Consistent marginals for the spin-½ Heisenberg ladder with unequal legs

Each cell n ∈ ℤ has spins aₙ and bₙ of length ½ (ħ = 1), and

H = Σₙ [aₙ·aₙ₊₁ + 0.75 bₙ·bₙ₊₁ + 1.5 aₙ·bₙ].

Bound the ground-state energy per cell, e, by requiring a cluster's density matrix to look translation invariant.

Gaps and percentages come from the printed, rounded numbers, unless stated otherwise.

On the consecutive sites a₁, b₁, a₂, b₂, a₃ (written a₁…a₃), sharing each term equally among its copies gives

K = (1/2) (a₁·a₂ + a₂·a₃) + (3/4) (b₁·b₂ + a₁·b₁ + a₂·b₂),

whose translates add up to H. The sectors of K begin at −1.46012 for total spin ½ (5 multiplets), −0.654 for 3/2 (4) and 0.8125 for 5/2 (1). So e ≥ −1.4602 (bounds are verified and rounded outwards). Averaged over translations, the true state has the same reduced density matrix (marginal) on a₁b₁a₂ and a₂b₂a₃, and minimizing ⟨K⟩ under that condition raises the bound to −1.4095. To see what matters, each row below requires one more operator to have the same mean on all its copies in the cluster. Each was picked for its gain and simplicity, from up to 13 tried at that step.

operator | copies' means in the previous optimal density matrix | e ≥ | part of the full gain so far | lost if only this row is dropped (from unrounded values)
aₙ·bₙ | −0.549, −0.490 | −1.4491 | 22% | 60%
bₙ·aₙ₊₁ | 0.241, 0.162 | −1.4220 | 75% | 69%
aₙ·aₙ₊₁ | −0.28, −0.39 | −1.4095 | 100% | 25%

The multipliers of these conditions add terms that cancel between translates. Rounded, they give the certificate

K′ = 0.7 a₁·a₂ + 0.3 a₂·a₃ + 0.75 b₁·b₂ + 0.3 a₁·b₁ + 1.2 a₂·b₂ + 1.2 b₁·a₂ − 1.2 b₂·a₃.

The sectors of K′ begin at −1.41142 for total spin ½, −1.392 for 3/2 and 0.8125 for 5/2. So e ≥ −1.4115. The last row's −1.4095 uses the multipliers before rounding, in a separate certificate.

On b₁…a₄, equal shares give −1.38084, and equal marginals on b₁…a₃ and b₂…a₄ give −1.37686.

operator | copies' means in the previous optimal density matrix | e ≥ | part of the full gain so far | lost if only this row is dropped (from unrounded values)
bₙ·aₙ₊₁ | 0.194, 0.191, 0.219 | −1.37829 | 64% | 47%
bₙ·bₙ₊₁ | −0.292, −0.303 | −1.37808 | 69% | 33%
aₙ·aₙ₊₁ | −0.303, −0.291 | −1.37694 | 98% | 30%
aₙ·bₙ | −0.576, −0.572 | −1.37687 | 99.7% | 2%

Rounded, the multipliers of these conditions give

K″ = 0.33 a₂·a₃ + 0.67 a₃·a₄ + 0.55 b₁·b₂ + 0.2 b₂·b₃ + 0.72 a₂·b₂ + 0.78 a₃·b₃ + 0.34 b₁·a₂ − 0.85 b₂·a₃ + 0.51 b₃·a₄.

The sectors of K″ begin at −1.37714 for total spin 0, −1.37690 for 1, −0.481 for 2 and 0.8125 for 3. So e ≥ −1.37714. The last row's −1.37687 uses the multipliers before rounding, and the full −1.37686 uses all the conditions, in separate certificates.

Matrix-product states of bond dimension χ give e ≤ −1.208 (χ = 2), −1.338 (χ = 4), −1.3482 (χ = 8) and −1.3483 (χ = 16 to 32). The best product state found has −0.8125, so the correlation energy is about 0.5358. The table's three lower bounds impose no condition, equal means for the terms of H, and equal marginals. The gap from the third to −1.3483 is given relative to the correlation energy.

best cluster tried of each length | states | no condition | terms of H | marginals | gap | time
a₁…b₂ | 16 | −1.633 | −1.633 | −1.633 | 53% | 0.4 s
a₁…a₃ | 32 | −1.4602 | −1.445 | −1.4095 | 11% | 0.04 s
b₁…a₄ | 64 | −1.38084 | −1.379 | −1.37686 | 5.3% | 0.04 s
a₁…a₄ | 128 | −1.406 | −1.372 | −1.367 | 3.5% | 0.07 s
a₁…b₄ | 256 | −1.429 | −1.367 | −1.367 | 3.5% | 0.1 s
a₁…a₅ | 512 | −1.389 | −1.3572 | −1.3552 | 1.3% | 0.2 s
b₁…a₆ | 1024 | −1.361 | −1.3538 | −1.3513 | 0.56% | 0.7 s
a₁…a₆ | 2048 | −1.380 | −1.3522 | −1.3512 | 0.54% | 6 s

Hence −1.3512 ≤ e ≤ −1.3483. The lower bound comes from the marginals on a₁…a₆, by a separate certificate that is not printed. On a₁…a₆, operators outside H close 26% of the gap left at −1.3522.

uncertified mean | optimum on 5 spins | on 11 | trial state
aₙ·aₙ₊₁ | −0.342 | −0.260 | −0.253
bₙ·bₙ₊₁ | −0.377 | −0.260 | −0.253
aₙ·bₙ | −0.523 | −0.598 | −0.604
bₙ·aₙ₊₁ | 0.222 | 0.188 | 0.183

The optimum has entropy 1.15 bits on a₁…a₃ but 1.56 on a₁b₁a₂, a drop that no translation-invariant state can have. On a₁…a₆ the drop is 0.48 bits.

With coefficient g on O = aₙ·bₙ, equal marginals within a₁…a₅ and freshly optimized trial states with χ ≤ 16 give:

g | e ≥ | e ≤ | product state | gap | ⟨O⟩ at the optimum | in the trial state
0.375 | −0.873 | −0.830 | −0.531 | 14% | −0.173 | −0.258
0.75 | −0.981 | −0.957 | −0.625 | 7.2% | −0.383 | −0.413
1.5 | −1.3552 | −1.3483 | −0.8125 | 1.3% | −0.592 | −0.604
2.25 | −1.8364 | −1.8345 | −1.0000 | 0.23% | −0.677 | −0.680
3 | −2.35846 | −2.35782 | −1.18750 | 0.055% | −0.710 | −0.711